Lattice gas on the cubic lattice of linked octahedra, with a hard core, V₃ and V₄

The infinite cubic lattice of linked octahedra consists of the integer points (x, y, z) with exactly two coordinates divisible by 3, with metric R² = x² + y² + z². Each site has an occupation n = 0 or 1, and H = Σ V nᵢnⱼ, counting each pair once, with couplings labelled by symmetry class. No two particles may form a pair of class 1 or 2.

class | R² | example | pairs per site
1 | 1 | (1,0,0) to (2,0,0) | 1/2
2 | 2 | (1,0,0) to (0,1,0) | 2
3 | 4 | (−1,0,0) to (1,0,0) | 1/2
4 | 5 | (2,0,0) to (0,1,0) | 4

Bound the least energy per site E₀ at each density θ from 0 to close packing, for (V₃, V₄) = (5, −1), (1, 1) and (2, −1).

With spatial averages θ = ⟨n⟩ and P = ⟨nᵢnⱼ⟩, the energy per site is E = (1/2)V₃P₃ + 4V₄P₄. An inequality that holds in every state of a small cluster can be averaged over all the cluster's symmetry images. That makes it a linear constraint on these moments in any configuration, periodic or not. Below, a, b, c, … are the values on a cluster's sites, in order, and brackets give the classes of their pairs. Coexisting domains of two structures attain the chord between their points (θ, E). Kanamori's method proves a chord to be E₀ by writing E minus the chord as a sum of nonnegative terms.

For (5, −1), E = (5/2)P₃ − 4P₄. A search of periodic cells suggests these structures, with moments (θ, P₃, P₄):
I: the empty lattice; (0, 0, 0); E = 0
II: particles only at (2,0,0), (0,0,1), with periods (3,3,0), (3,0,3), (0,3,3) (12-site cell, space group Ima2); (1/6, 0, 1/24); E = −1/6
III: particles only at (0,0,−4), (0,0,1), (0,3,1), (−1,0,3), (1,0,3), (0,2,3), (0,4,3), (0,0,5), with periods (3,3,0), (3,−3,0), (3,0,9) (36-site cell, space group I4/mcm); (2/9, 1/9, 1/9); E = −1/6
IV: particles only at (0,−1,0), (2,0,0), (0,1,0), (1,0,3), with periods (3,3,0), (3,0,3), (0,3,3) (12-site cell, space group I4/mcm); (1/3, 1/3, 1/6); E = 1/6

On the 5-site cluster a (0,−1,0), b (−1,0,0), c (1,0,0), d (0,1,0), e (0,0,2) [ab, ac, bd, cd excluded; ad, bc in class 3; ae, be, ce, de in 4], the integer N = a+b+c+d−e has ⟨N⟩ = 3θ and ⟨N²⟩ = 5θ + 4P₃ − 8P₄, so N(N−1) ≥ 0 gives L₁ = θ + 2P₃ − 4P₄ ≥ 0.
Chord I–II is exact, as E + θ = L₁ + (1/2)P₃ ≥ 0.
On the regular octahedron a (0,0,−1), b (0,−1,0), c (−1,0,0), d (1,0,0), e (0,1,0), f (0,0,1) [ab, ac, ad, ae, bc, bd, bf, ce, cf, de, df, ef excluded; af, be, cd in 3], N = a+b+c+d+e+f has ⟨N⟩ = 6θ and ⟨N²⟩ = 6θ + 6P₃, so (N−1)(N−2) ≥ 0 gives L₂ = 1 − 6θ + 3P₃ ≥ 0.
Chord II–III is exact, as E + 1/6 = L₁ + (1/6)L₂ ≥ 0.
On (2,0,0), (0,1,0), (0,0,1) [bc excluded; ab, ac in 4], (b+c−a)(b+c−a−1) ≥ 0 gives L₃ = θ − 2P₄ ≥ 0.
Chord III–IV is exact, as E − (3θ − 5/6) = (5/6)L₂ + 2L₃ ≥ 0.
On (−1,0,0), (1,0,0) [in class 3], L₄ = ⟨a(1−b)⟩ = θ − P₃ ≥ 0.
Also 1/3 − θ = (1/3)L₂ + L₄, so IV is close-packed.

So at chemical potential μ the ground state has θ = 1/6 for −1 < μ < 0 and θ = 2/9 for 0 < μ < 3. A linear program at fixed θ also bounds E₀, starting from the range that the one-site moment leaves each term alone (Fréchet's inequalities). The table gives its bound at the θ of II, III and IV as larger clusters are admitted, and the worst gap there, relative to |E| = 1/6 of II.

θ | 1/6 | 2/9 | 1/3 | gap
each term alone (Fréchet) | −2/3 | −8/9 | −4/3 | 900%
plus L on ≤ 3 sites | −1/3 | −4/9 | −2/3 | 500%
plus L on ≤ 5 sites | −1/6 | −2/9 | −1/3 | 300%
plus L on ≤ 6 sites | −1/6 | −1/6 | 1/6 | 0

For (1, 1), E = (1/2)P₃ + 4P₄. The candidates are:
I: θ = 0, E = 0
V: particles only where y ≡ 2 mod 3 (6-site cell, space group P4mm); (1/6, 0, 0); E = 0
VI: particles only at (0,0,−1), (3,1,0), (1,3,0), (0,0,1), (2,0,3), (0,2,3), with periods (3,3,3), (3,−3,3), (−3,3,3) (24-site cell, space group Im-3m); (1/4, 1/4, 0); E = 1/8
VII: particles only at (0,0,−1), (0,2,0), (0,4,0), (0,0,1), (1,0,3), (0,2,3), (0,4,3), with periods (3,0,0), (0,6,0), (0,0,6) (24-site cell, space group Pmm2); (7/24, 1/4, 1/12); E = 11/24
IV: θ = 1/3, E = 5/6

Chord I–V is exact, as E = (1/2)P₃ + 4P₄ ≥ 0.
On a (0,0,−1), b (0,−1,0), c (1,0,0), d (2,0,0), e (0,1,0), f (0,0,1) [ab, ac, ae, bc, bf, cd, ce, cf, ef excluded; af, be in 3; ad, bd, de, df in 4], N = a+b+c+d+e+f has ⟨N⟩ = 6θ and ⟨N²⟩ = 6θ + 4P₃ + 8P₄, so (N−1)(N−2) ≥ 0 gives L₅ = 1 − 6θ + 2P₃ + 4P₄ ≥ 0.
Chord V–VI is exact, as E − ((3/2)θ − 1/4) = (1/4)L₅ + 3P₄ ≥ 0.
On the tetrahedron a (1,0,0), b (2,0,0), c (0,1,0), d (0,0,1) [ab, ac, ad, cd excluded; bc, bd in 4], N = a+b+c+d has ⟨N⟩ = 4θ and ⟨N²⟩ = 4θ + 4P₄, so (N−1)(N−2) ≥ 0 gives L₆ = 1 − 4θ + 2P₄ ≥ 0.
Chord VI–VII is not proved: E − (8θ − 17/9) = (1/18)L₂ + (1/6)L₅ + (5/3)L₆ ≥ 0 falls 1/72 short, at moments (5/18, 2/9, 1/18) for which no structure was found.
Chord VII–IV is exact, as E − (9θ − 13/6) = (1/6)L₂ + 2L₆ ≥ 0.
So θ = 1/6 for 0 < μ < 3/2. This leaves out the structures next to an unproved chord. At θ = 1/3 the linear program's bound, with Fréchet's inequalities always kept, drops from 5/6 to 3/4 without L₂ and 1/2 without L₆. No other single L matters there.

For (2, −1), E = P₃ − 4P₄. The candidates are:
I: θ = 0, E = 0
III: θ = 2/9, E = −1/3
IV: θ = 1/3, E = −1/3

Chord I–III is exact, as E + (3/2)θ = (1/2)L₁ + L₃ ≥ 0.
Chord III–IV is exact, as E + 1/3 = (1/3)L₂ + 2L₃ ≥ 0.
So θ = 2/9 for −3/2 < μ < 0. At θ = 2/9 the linear program's bound drops from −1/3 to −4/9 without L₃. No other single L matters there.

The searches whose results were kept took 0.02 s, with candidate clusters and inequalities already listed.